A sum of squares for a p-wave superconductor on a triangle

The c are fermion operators, and n = c†c. The number of particles is free. Enclose the lowest eigenvalue E₀ of
  (a) H = 2n₁ + 2n₂ + 2n₃ + (2c₂c₁ + 2c₃c₁ + 2c₃c₂ − 3c†₁c₂ − 3c†₁c₃ − 3c†₂c₃ + h.c.)
  (b) H = −2n₁ − 2n₂ − 2n₃ + (c₂c₁ + c₃c₁ + c₃c₂ + c†₁c₂ + c†₁c₃ + c†₂c₃ + h.c.)

Bounds are rounded outwards (lower ones down, upper ones up). Unless stated otherwise, percentages come from the rounded numbers as printed.

(a) The aim is to write the energy as a constant plus squares A†A, whose means cannot be negative. H is unchanged by complex conjugation. Average the ground state over the group that this generates, and write ≃ between operators that then have equal means. Then H ≃ 2n₁ + 2n₂ + 2n₃ + 4c₂c₁ + 4c₃c₁ + 4c₃c₂ − 6c†₁c₂ − 6c†₁c₃ − 6c†₂c₃. Take
  A₁ = c₁ + 8c₂ − 8c₃ − 2c†₁
    A₁†A₁ = 4 − 3n₁ + 64n₂ + 64n₃ + (16c₂c₁ − 16c₃c₁ + 8c†₁c₂ − 8c†₁c₃ − 64c†₂c₃ + h.c.) ≃ 4 − 3n₁ + 64n₂ + 64n₃ + 32c₂c₁ − 32c₃c₁ + 16c†₁c₂ − 16c†₁c₃ − 128c†₂c₃
  A₂ = 8c₁ − 9c₂ − 2c†₃
    A₂†A₂ = 4 + 64n₁ + 81n₂ − 4n₃ − (16c₃c₁ − 18c₃c₂ + 72c†₁c₂ + h.c.) ≃ 4 + 64n₁ + 81n₂ − 4n₃ − 32c₃c₁ + 36c₃c₂ − 144c†₁c₂
  A₃ = 8c₁ − 8c₃ + 7c†₁ + 8c†₂ + 7c†₃
    A₃†A₃ = 162 + 15n₁ − 64n₂ + 15n₃ + (64c₂c₁ + 112c₃c₁ + 64c₃c₂ − 56c†₁c₂ − 113c†₁c₃ − 56c†₂c₃ + h.c.) ≃ 162 + 15n₁ − 64n₂ + 15n₃ + 128c₂c₁ + 224c₃c₁ + 128c₃c₂ − 112c†₁c₂ − 226c†₁c₃ − 112c†₂c₃
Let W = A₁†A₁ + A₂†A₂ + A₃†A₃, and compare it with the energy term by term:
operator | coefficient in W | in 40H
c†₁c₂ | 16 − 144 − 112 = −240 | −240
c†₁c₃ | −16 − 226 = −242 | −240
c†₂c₃ | −128 − 112 = −240 | −240
c₂c₁ | 32 + 128 = 160 | 160
c₃c₁ | −32 − 32 + 224 = 160 | 160
c₃c₂ | 36 + 128 = 164 | 160
n₁ | −3 + 64 + 15 = 76 | 80
n₂ | 64 + 81 − 64 = 81 | 80
n₃ | 64 − 4 + 15 = 75 | 80
1 | 4 + 4 + 162 = 170 | 0
So 40H ≃ W − 170 + 4n₁ − n₂ + 5n₃ − 4c₃c₂ + 2c†₁c₃. As ⟨W⟩ ≥ 0 and products of n's have means in [0, 1] and the other terms in [−½, ½], E₀ ≥ (−170 − 1 − 2 − 1)/40 = −4.35.

For an upper bound, take the state (unnormalized; a ket lists its sites' occupations, and its own creation operators stand in the order of those sites):
  5|100⟩ + 5|010⟩ + 5|001⟩ − |111⟩ on sites 1, 2 and 3, with ⟨c†₁c₂⟩ = ⟨c†₁c₃⟩ = ⟨c†₂c₃⟩ = 25/76, ⟨c₂c₁⟩ = ⟨c₃c₂⟩ = −5/76, ⟨c₃c₁⟩ = 5/76, ⟨n₁⟩ = ⟨n₂⟩ = ⟨n₃⟩ = 13/38
This gives −18·(25/76) = −225/38 from the hopping, 8·(−5/76) + 4·(5/76) = −5/19 from the pairing and 6·(13/38) = 39/19 from the site terms. So ⟨H⟩ = −157/38 ≤ −4.1315.

Hence −4.35 ≤ E₀ ≤ −4.1315, a gap of 3.5% of the energy that the trial state gains by hopping and pairing (6.184). Numerically (uncertified) E₀ ≈ −4.1484, so the lower bound has 92% of the slack. Of the unrounded lower bound's slack in the ground state, in shares rounded to add up, the squares in turn hold 1%, under 1%, under 1%, and the leftover terms 99%.

(b) Average as before. Then H ≃ −2n₁ − 2n₂ − 2n₃ + 2c₂c₁ + 2c₃c₁ + 2c₃c₂ + 2c†₁c₂ + 2c†₁c₃ + 2c†₂c₃. Take
  A₁ = 5c†₁ − 6c†₂ + 5c†₃
    A₁†A₁ = 86 − 25n₁ − 36n₂ − 25n₃ + (30c†₁c₂ − 25c†₁c₃ + 30c†₂c₃ + h.c.) ≃ 86 − 25n₁ − 36n₂ − 25n₃ + 60c†₁c₂ − 50c†₁c₃ + 60c†₂c₃
  A₂ = 2c₁ + 3c₂ + 2c₃ − 6c†₁ + 6c†₃
    A₂†A₂ = 72 − 32n₁ + 9n₂ − 32n₃ + (18c₂c₁ + 24c₃c₁ + 18c₃c₂ + 6c†₁c₂ + 40c†₁c₃ + 6c†₂c₃ + h.c.) ≃ 72 − 32n₁ + 9n₂ − 32n₃ + 36c₂c₁ + 48c₃c₁ + 36c₃c₂ + 12c†₁c₂ + 80c†₁c₃ + 12c†₂c₃
  A₃ = c₁ − c₃ + 6c†₂
    A₃†A₃ = 36 + n₁ − 36n₂ + n₃ + (6c₂c₁ + 6c₃c₂ − c†₁c₃ + h.c.) ≃ 36 + n₁ − 36n₂ + n₃ + 12c₂c₁ + 12c₃c₂ − 2c†₁c₃
Let W = 3A₁†A₁ + 5A₂†A₂ + 5A₃†A₃:
operator | in W | in 120H
c†₁c₂ | 3·60 + 5·12 = 240 | 240
c†₁c₃ | 3·(−50) + 5·80 + 5·(−2) = 240 | 240
c†₂c₃ | 3·60 + 5·12 = 240 | 240
c₂c₁ | 5·36 + 5·12 = 240 | 240
c₃c₁ | 5·48 = 240 | 240
c₃c₂ | 5·36 + 5·12 = 240 | 240
n₁ | 3·(−25) + 5·(−32) + 5 = −230 | −240
n₂ | 3·(−36) + 5·9 + 5·(−36) = −243 | −240
n₃ | 3·(−25) + 5·(−32) + 5 = −230 | −240
1 | 3·86 + 5·72 + 5·36 = 798 | 0
So 120H ≃ W − 798 − 10n₁ + 3n₂ − 10n₃. Thus E₀ ≥ (−798 − 10 − 10)/120 = −409/60 ≥ −6.8167.

For an upper bound, take the state:
  |100⟩ − |010⟩ + |001⟩ − 4|111⟩ on sites 1, 2 and 3, with ⟨c†₁c₂⟩ = ⟨c†₂c₃⟩ = −1/19, ⟨c†₁c₃⟩ = 1/19, ⟨c₂c₁⟩ = ⟨c₃c₁⟩ = ⟨c₃c₂⟩ = −4/19, ⟨n₁⟩ = ⟨n₂⟩ = ⟨n₃⟩ = 17/19
This gives 4·(−1/19) + 2·(1/19) = −2/19 from the hopping, 6·(−4/19) = −24/19 from the pairing and −6·(17/19) = −102/19 from the site terms. So ⟨H⟩ = −128/19 ≤ −6.7368.

Hence −6.8167 ≤ E₀ ≤ −6.7368, a gap of 5.8% of the energy that the trial state gains by hopping and pairing (1.368). Numerically E₀ ≈ −6.7588, so the lower bound has 72% of the slack. The squares hold 2%, 8%, 16%, and the leftover terms 74%.